Quantum Max Cut on a tree with 8 vertices, with weights

On 8 qubits, hᵢⱼ = (1 − SWAPᵢⱼ)/2 projects on a singlet. Bound the top eigenvalue λ of Σ w hᵢⱼ over the 7 edges:
w = 3 on 5–6
w = 2 on 1–2, 2–3, 2–8, 4–5
w = 1 on 3–4, 7–8

Bounds are rounded outwards (lower ones down, upper ones up). Percentages come from the printed bounds, and the share of λ that the matching achieves is rounded down.

Any state's score bounds λ from below. A maximum cut, {1,3,5,8} | {2,4,6,7}, takes every edge, and scores 13/2 as a product state. Singlets on the matching 1–2, 3–4, 5–6, 7–8 leave 1/4 on the other edges, and score 7 + 6/4 = 8.5.

From above, a star of d edges has Σh ≤ (d+1)/2, so the positive parts of 2⟨h⟩ − 1 form a fractional matching. Its dual, yᵢ + yⱼ ≥ w with y = 3 on {5} and 1 on {1,2,3,8} (0 elsewhere), gives λ ≤ (13 + 7)/2 = 10.

Squares of Hermitian operators are nonnegative, and expand by h² = h and {hᵢⱼ, hᵢₖ} = (hᵢⱼ + hᵢₖ − hⱼₖ)/2.
  (10 − 7h₁₂ − 4(h₂₃ + h₂₈))² = 100 − 63h₁₂ − 42(h₂₃ + h₂₈) − 14(h₁₃ + h₁₈) − 8h₃₈, weight 2
  (9 − 4h₂₃ − 7h₃₄)² = 81 − 42h₂₃ − 63h₃₄ − 14h₂₄, weight 1
  (9 − 4h₄₅ − 7h₅₆)² = 81 − 42h₄₅ − 63h₅₆ − 14h₄₆, weight 3
  (9 − 4h₂₈ − 7h₇₈)² = 81 − 42h₂₈ − 63h₇₈ − 14h₂₇, weight 1
The weighted sum is ≥ 0, with constant 2×100 + 81 + 3×81 + 81 = 605. Dropping non-edges, each coefficient of −h should reach 63w:
  1–2: 2×63 = 126
  2–3: 2×42 + 42 = 126
  2–8: 2×42 + 42 = 126
  3–4: 63
  4–5: 3×42 = 126
  5–6: 3×63 = 189
  7–8: 63
So λ ≤ 605/63 < 9.6032.

Diagonalization certifies 9.36441 ≤ λ ≤ 9.36442. Measured from the lower end, the stars are 6.8% off and these squares 2.5%. At level k of a hierarchy, a semidefinite program finds the best sum of squares of degree-k polynomials in Paulis or swaps:
  Pauli level 1 (28 moments): λ ≤ 13.0001, 39% off
  swap level 1 (238 moments): λ ≤ 9.3725, 0.086% off
  Pauli level 2 (238 moments, 0.1 s): λ ≤ 9.36451, 0.0011% off
  swap level 1 plus products of two edges (355 moments, 0.1 s): λ ≤ 9.36442, <0.001% off

Uncertified ⟨h⟩ at swap level 1 (in brackets, the top eigenstate): 0.79 (0.79) on 1–2, 0.58 (0.58) on 2–3, 0.56 (0.56) on 2–8, 0.82 (0.82) on 3–4, 0.52 (0.52) on 4–5, 0.92 (0.92) on 5–6, 0.88 (0.89) on 7–8.

Total spin 4 scores 0. For each lower total spin S, the top eigenvalue, and its bound from swap level 1 with ⟨hS²⟩ = S(S+1)⟨h⟩ imposed:
  S = 3, irrep [7,1], dimension 8 − 1 = 7: 4.123; bound 4.139
  S = 2, irrep [6,2], dimension 28 − 8 = 20: 7.975; bound 7.988
  S = 1, irrep [5,3], dimension 56 − 28 = 28: 8.842; bound 8.953
  S = 0, irrep [4,4], dimension 70 − 56 = 14: 9.364; bound 9.367
Only S = 0 has a bound reaching λ.

By the printed squares alone, the matching achieves 8.5/9.6032 ≥ 88.5% of λ.